Ground-state phase diagram of the hard-core lattice gas on the two-sublattice honeycomb lattice

The infinite two-sublattice honeycomb lattice consists of the integer points (x, y) with x − y ≡ 1 (type A) or 2 (type B) mod 3, with metric R² = x² + xy + y². Each site has an occupation n = 0 or 1, and H = Σ V nᵢnⱼ − Σ μ nᵢ, counting each pair once, with couplings labelled by symmetry class. No two particles may form a pair of class 1, 2 or 2′.

class | R² | example | pairs per site
1 | 1 | (1,0) to (0,1), A–B | 3/2
2 | 3 | (1,0) to (0,2), A–A | 3/2
2′ | 3 | (2,0) to (0,1), B–B | 3/2
3 | 4 | (1,0) to (−1,0), A–B | 3/2
4 | 7 | (−2,0) to (0,1), A–B | 3

Bound the ground-state energy per site, E₀, for all real V₃, V₄, μ_A and μ_B.

With spatial averages θ = ⟨n⟩ and P = ⟨nᵢnⱼ⟩, the energy per site is E = −(1/2)μ_A θ_A − (1/2)μ_B θ_B + (3/2)V₃P₃ + 3V₄P₄. An inequality that holds in every state of a small cluster can be averaged over all the cluster's symmetry images. That makes it a linear constraint on these moments in any configuration, periodic or not. Below, a, b, c, … are the values on a cluster's sites, in order, and brackets give the classes of their pairs.

On the right triangle a (−1,0), b (1,0), c (0,2) [types BAA; bc excluded; ab in class 3; ac in 4], the integer N = b+c−a has ⟨N⟩ = 2θ_A − θ_B and ⟨N²⟩ = 2θ_A + θ_B − 2P₃ − 2P₄, so N(N−1) ≥ 0 gives L₁ = θ_B − P₃ − P₄ ≥ 0.
On the triangle a (1,0), b (3,1), c (0,2) [types ABA; ac excluded; ab, bc in 4], (a−b+c)(a−b+c−1) ≥ 0 gives L₂ = θ_B − 2P₄ ≥ 0.
On (0,−1), (2,0), (0,1) [types ABB; bc excluded; ac in 3; ab in 4], (b+c−a)(b+c−a−1) ≥ 0 gives L₃ = θ_A − P₃ − P₄ ≥ 0.
On (2,0), (0,1), (1,3) [types BBA; ab excluded; ac, bc in 4], (a+b−c)(a+b−c−1) ≥ 0 gives L₄ = θ_A − 2P₄ ≥ 0.
On a (1,0), b (2,0), c (0,1), d (1,3) [types ABBA; ab, ac, bc excluded; bd, cd in 4; ad in a further class 5, with R² = 9], N = a+b+c−d has ⟨N⟩ = 2θ_B and ⟨N²⟩ = 2θ_A + 2θ_B − 4P₄ − 2P₅, so N(N−1) ≥ 0 gives θ_A − 2P₄ − P₅ ≥ 0. On a (0,−1), b (2,0), c (−1,1), d (0,2) [types ABAA; ac, cd excluded; bd in 3; ab, bc in 4; ad in 5], N = a−b+c+d has ⟨N⟩ = 3θ_A − θ_B and ⟨N²⟩ = 3θ_A + θ_B − 2P₃ − 4P₄ + 2P₅, so N(N−1) ≥ 0 gives θ_B − P₃ − 2P₄ + P₅ ≥ 0. Adding these two cancels P₅ and leaves L₅ = θ_A + θ_B − P₃ − 4P₄ ≥ 0.
On the regular hexagon a (1,0), b (2,0), c (0,1), d (2,1), e (0,2), f (1,2) [types ABBAAB; ab, ac, ad, ae, bc, bd, bf, ce, cf, de, df, ef excluded; af, be, cd in 3], N = a+b+c+d+e+f has ⟨N⟩ = 3θ_A + 3θ_B and ⟨N²⟩ = 3θ_A + 3θ_B + 6P₃, so (N−1)(N−2) ≥ 0 gives L₆ = 1 − 3θ_A − 3θ_B + 3P₃ ≥ 0.
On a (1,0), b (2,0), c (−1,1), d (0,1), e (0,2), f (1,2) [types ABABAB; ab, ac, ad, ae, bd, bf, cd, ce, de, df, ef excluded; af, be in 3; bc, cf in 4], N = a+b+c+d+e+f has ⟨N⟩ = 3θ_A + 3θ_B and ⟨N²⟩ = 3θ_A + 3θ_B + 4P₃ + 4P₄, so (N−1)(N−2) ≥ 0 gives L₇ = 1 − 3θ_A − 3θ_B + 2P₃ + 2P₄ ≥ 0.
On a (2,−2), b (0,−1), c (3,−1), d (−2,0), e (0,1), f (2,1), g (−3,2), k (−2,3), l (1,3), m (−1,4) [types AAAABAAAAA], add these lines, whose means follow the arrows:
  4e → 4θ_B
  −(be + ef + ek) → −3P₃
  −(ae + ce + de + eg + el + em) → −6P₄
Over 152 allowed states the least sum is 0, so L₈ = 4θ_B − 3P₃ − 6P₄ ≥ 0.
On a (2,−3), b (0,−2), c (3,−2), d (4,−1), e (−1,0), f (1,0), g (3,1), k (−2,2), l (1,2), m (−1,3) [types BBBBBABBBB], add:
  4f → 4θ_A
  −(cf + ef + fl) → −3P₃
  −(af + bf + df + fg + fk + fm) → −6P₄
Over 152 allowed states the least sum is 0, so L₉ = 4θ_A − 3P₃ − 6P₄ ≥ 0.
On a (2,−2), b (0,−1), c (1,−1), d (3,−1), e (−2,0), f (−1,0), g (1,0), k (2,0), l (−1,1), m (0,1), o (2,1), p (−3,2), r (−2,2), s (0,2), t (1,2), u (−2,3), v (−1,3), w (1,3), β (−1,4) [types AABAABABABAABABABAA], add:
  a + d + e + p + w + β − 4(b + o + u) → −6θ_A
  6m → 6θ_B
  −3(af + am + ce + dm + dt + em + kw + mp + mw + mβ + pv + rβ) − 6(cs + fs + gr + gv + kl + lt) → −72P₄
  2(ao + bd + bp + eu + oβ + uw) − (al + ds + eg + gw + lβ + ps) − 2(bs + gu + lo) → 0, in class 5
  2(as + bo + bu + dl + es + gp + gβ + lw + ou) − 6(ae + dw + pβ) → 0, in a further class 6, with R² = 12
Over 675 allowed states the least sum is −6, so L₁₀ = 1 − θ_A + θ_B − 12P₄ ≥ 0.
On a (2,−3), b (0,−2), c (2,−2), d (3,−2), e (0,−1), f (1,−1), g (3,−1), k (4,−1), l (−1,0), m (1,0), o (2,0), p (−1,1), r (0,1), s (2,1), t (3,1), u (−2,2), v (0,2), w (1,2), β (−1,3) [types BBABABABBABABABBABB], add:
  6m → 6θ_A
  a + b + k + t + u + β − 4(d + l + w) → −6θ_B
  −3(ag + am + bm + bp + ck + eu + km + mt + mu + mβ + sβ + tv) − 6(cr + eo + fs + fv + gr + op) → −72P₄
  2(al + bd + dt + kw + lβ + uw) − (ao + br + fk + fu + oβ + rt) − 2(dr + fw + lo) → 0, in a further class 5′, with R² = 9
  2(ar + bo + dl + dw + ft + fβ + kr + lw + ou) − 6(ak + bu + tβ) → 0, in a further class 6′, with R² = 12
Over 675 allowed states the least sum is −6, so L₁₁ = 1 + θ_A − θ_B − 12P₄ ≥ 0.

These, with the obvious P₃ ≥ 0 and P₄ ≥ 0, enclose a polytope with 10 vertices. As E is linear, its least value at a vertex bounds E₀ from below.

vertex | k with Lₖ = 0 | θ_A | θ_B | P₃ | P₄ | E
I | 1, 2, 3, 4, 5, 8, 9 | 0 | 0 | 0 | 0 | 0
II | 1, 2, 6, 7, 8 | 1/3 | 0 | 0 | 0 | −μ_A/6
III | 3, 4, 6, 7, 9 | 0 | 1/3 | 0 | 0 | −μ_B/6
IV | 1, 3, 7 | 1/4 | 1/4 | 1/4 | 0 | (3V₃ − μ_A − μ_B)/8
V | 1, 3, 5, 6, 7, 8, 9, 10, 11 | 1/4 | 1/4 | 1/6 | 1/12 | (2V₃ + 2V₄ − μ_A − μ_B)/8
VI | 2, 4, 5, 6, 10, 11 | 1/6 | 1/6 | 0 | 1/12 | (3V₄ − μ_A − μ_B)/12
VII | 2, 5, 8, 10 | 4/19 | 3/19 | 1/19 | 3/38 | (3V₃ + 9V₄ − 4μ_A − 3μ_B)/38
VIII | 4, 5, 9, 11 | 3/19 | 4/19 | 1/19 | 3/38 | (3V₃ + 9V₄ − 3μ_A − 4μ_B)/38
IX | 2, 6, 8, 10 | 3/13 | 2/13 | 2/39 | 1/13 | (2V₃ + 6V₄ − 3μ_A − 2μ_B)/26
X | 4, 6, 9, 11 | 2/13 | 3/13 | 2/39 | 1/13 | (2V₃ + 6V₄ − 2μ_A − 3μ_B)/26

Periodic structures realize these:
I: the empty lattice.
II: particles only at (1,0), with periods (3,0), (0,3) (6-site √3×√3 cell).
III: particles only at (0,1), with periods (3,0), (0,3) (6-site √3×√3 cell).
IV: particles only at (1,0), (1,2), with periods (2,2), (−2,4) (8-site 2×2 cell).
V: particles only where 4x − y ≡ 1, 11 mod 12 (8-site cell).
VI: particles only where 4x − y ≡ 1, 8 mod 18 (12-site cell).
VII: particles only where 7x − y ≡ 1, 4, 17, 22, 34, 44, 56 mod 57 (38-site √19×√19 cell).
VIII: particles only where 7x − y ≡ 1, 11, 23, 28, 41, 44, 46 mod 57 (38-site √19×√19 cell).

No structure was found for IX or X, so the bounds do not meet everywhere. At μ_A = −1, μ_B = 1, V₃ = 0, V₄ = −1, for example, X and VIII give −7/26 ≤ E₀ ≤ −5/19, a gap of 1.4% of the range of the realized vertices' energies, −5/19 to 1/6. A realized vertex is a ground state wherever no adjacent vertex (in brackets) is lower, for example:
VI: μ_A + μ_B ≥ 3V₄ (I), μ_B ≥ 3V₄ + μ_A (II), μ_A ≥ 3V₄ + μ_B (III), 6V₃ ≥ μ_A + μ_B (V), 18V₃ + μ_B ≥ 3V₄ + 5μ_A (VII), 18V₃ + μ_A ≥ 3V₄ + 5μ_B (VIII), 12V₃ + μ_B ≥ 3V₄ + 5μ_A (IX), 12V₃ + μ_A ≥ 3V₄ + 5μ_B (X).
VII: 4μ_A + 3μ_B ≥ 3V₃ + 9V₄ (I), 26V₃ + 2V₄ ≥ 3μ_A + 7μ_B (V), 3V₄ + 5μ_A ≥ 18V₃ + μ_B (VI), μ_B ≥ V₃ + 3V₄ + 5μ_A (IX).
VIII: 3μ_A + 4μ_B ≥ 3V₃ + 9V₄ (I), 26V₃ + 2V₄ ≥ 7μ_A + 3μ_B (V), 3V₄ + 5μ_B ≥ 18V₃ + μ_A (VI), μ_A ≥ V₃ + 3V₄ + 5μ_B (X).

The last table starts from the box in which each moment has its own range, and admits the Lₖ by cluster size. It counts the region's vertices and those that a structure realizes. The searches whose results were kept took 0.9 s, with candidate clusters and inequalities already listed.

inequalities | vertices | realized | relative volume
none | 16 | 1 | 5830
up to 3 sites | 7 | 1 | 365
up to 4 sites | 9 | 1 | 351
up to 6 sites | 8 | 6 | 1.03
up to 10 sites | 8 | 6 | 1.0003
up to 19 sites | 10 | 8 | 1.0000